Temple and Lehmann bounds for the cut-off Coulomb potential in the s wave

In the continuum in three dimensions, H = −½∇² + V(r) in atomic units, with V(r) = −1/(r + 1). Bound the lowest level E with ℓ = 0, using N-term polynomials in r times r e^(−0.4r) or in r² times r e^(−0.06r²) as reduced radial functions. Errors are relative to the binding energy.

Bounds are rounded outwards (lower ones down, upper ones up), and Temple's parameter ρ is rounded down. Errors and the gap come from the printed numbers.

Temple's bound, E ≥ ⟨H⟩ − σ²/(ρ − ⟨H⟩) with σ² = ⟨H²⟩ − ⟨H⟩², follows from (H − E)(H − ρ) ≥ 0. It needs a ρ above ⟨H⟩ and no higher than the rest of this sector's spectrum. Interval arithmetic shows V ≥ −0.023 − 0.72/r. That Coulomb potential, a constant plus ½[−b/r] with b = 1.44, adds ½[−b²/(2n + 2)²] to that constant for n nodes. It therefore has its second level at −0.023 + ½[−(1.44/4)²] ≈ −0.08780, so take ρ = −0.0878. For reference, node counting gives −0.18036706 < E < −0.18036705. The tables give the N-term Ritz upper bound, that state's variance and Temple bound, and Lehmann's lower bound. Brackets give errors from the middle of the node count's interval.

For u = r e^(−0.4r), Hu/u = 0.4/r − 0.08 − 1/(1 + r). ⟨1/r⟩ = 2/5 = 0.4 and ⟨1/(1 + r)⟩ ≈ 0.256959, so ⟨H⟩ ≈ −0.176959. The square is 0.16/r² − 0.064/r + 0.0064 − 0.8/(r(1 + r)) + 0.16/(1 + r) + 1/(1 + r)², so ⟨H²⟩ ≈ 0.05120000 − 0.02560000 + 0.00640000 − 0.11443294 + 0.04111341 + 0.08051530 ≈ 0.03919577 and σ² ≈ 0.0078813. Temple subtracts 0.0078813/0.089159 ≈ 0.08840.
With u normalized and ru added, the matrices of 1, H and H² are S ≈ [[1, 3.75], [3.75, 18.75]], H ≈ [[−0.176959, −0.643041], [−0.643041, −2.50696]] and G ≈ [[0.0391958, 0.0900207], [0.0900207, 0.492763]]. From the unrounded entries, Ritz's equation is λ² + 0.213787λ + 0.00642699 ≈ 0. Lehmann's bound, the best Temple bound in the span, is the root below ρ of det(G − ρH − λ(H − ρS)), here λ² − 1.08676λ − 0.245072 ≈ 0.
N | Ritz | its σ² | its Temple bound | Lehmann
1 | −0.1769 (1.9%) | 0.00788 | −0.266 (47%) | −0.266 (47%)
2 | −0.1775 (1.6%) | 0.0114 | −0.305 (69%) | −0.192 (6.4%)
3 | −0.1791 (0.70%) | 0.00522 | −0.237 (31%) | −0.1889 (4.7%)
4 | −0.18002 (0.19%) | 0.00179 | −0.200 (11%) | −0.1838 (1.9%)
6 | −0.180345 (0.012%) | 0.000202 | −0.1826 (1.2%) | −0.18074 (0.21%)
8 | −0.1803648 (0.0013%) | 0.0000352 | −0.18075 (0.21%) | −0.180429 (0.034%)
At N = 8 (0.8 s), the Ritz state's innermost 1% of probability carries 93% of σ², and its outermost 1% carries under 1%. The node count's ρ = −0.07 would take Lehmann's bound to −0.180416 (0.027%).

For u = r e^(−0.06r²), Hu/u = 0.18 − 0.0072r² − 1/(1 + r). ⟨r²⟩ = 25/2 = 12.5 and ⟨1/(1 + r)⟩ ≈ 0.2631352, so ⟨H⟩ ≈ −0.1731352. The square is 0.0324 − 0.002592r² + 0.00005184r⁴ − 0.36/(1 + r) + 0.0144r²/(1 + r) + 1/(1 + r)², so ⟨H²⟩ ≈ 0.0324000 − 0.0324000 + 0.0135000 − 0.0947287 + 0.0362950 + 0.0786460 ≈ 0.0337123 and σ² ≈ 0.0037365. Temple subtracts 0.0037365/0.085335 ≈ 0.04379.
Adding r²u gives S ≈ [[1, 12.5], [12.5, 260.417]], H ≈ [[−0.173135, −2.14549], [−2.14549, −27.1222]] and G ≈ [[0.0337123, 0.411299], [0.411299, 5.86199]]. From the unrounded entries, Ritz's equation is λ² + 0.178294λ + 0.000889855 ≈ 0. Lehmann's is λ² + 0.124375λ − 0.0200489 ≈ 0.
N | Ritz | its σ² | its Temple bound | Lehmann
1 | −0.1731 (4.0%) | 0.00374 | −0.217 (20%) | −0.217 (20%)
2 | −0.1731 (4.0%) | 0.00375 | −0.218 (21%) | −0.217 (20%)
3 | −0.1786 (0.98%) | 0.00196 | −0.201 (11%) | −0.197 (9.2%)
4 | −0.1788 (0.87%) | 0.00179 | −0.199 (10%) | −0.197 (9.2%)
6 | −0.17981 (0.31%) | 0.00106 | −0.192 (6.4%) | −0.1899 (5.3%)
8 | −0.18010 (0.15%) | 0.000693 | −0.1877 (4.1%) | −0.1868 (3.6%)
At N = 8 (0.9 s), the Ritz state's innermost 1% of probability carries 47% of σ², and its outermost 1% carries 3%.

With ρ = −0.0878, the tables give at best −0.180429 ≤ E ≤ −0.1803648, a gap of 0.036%.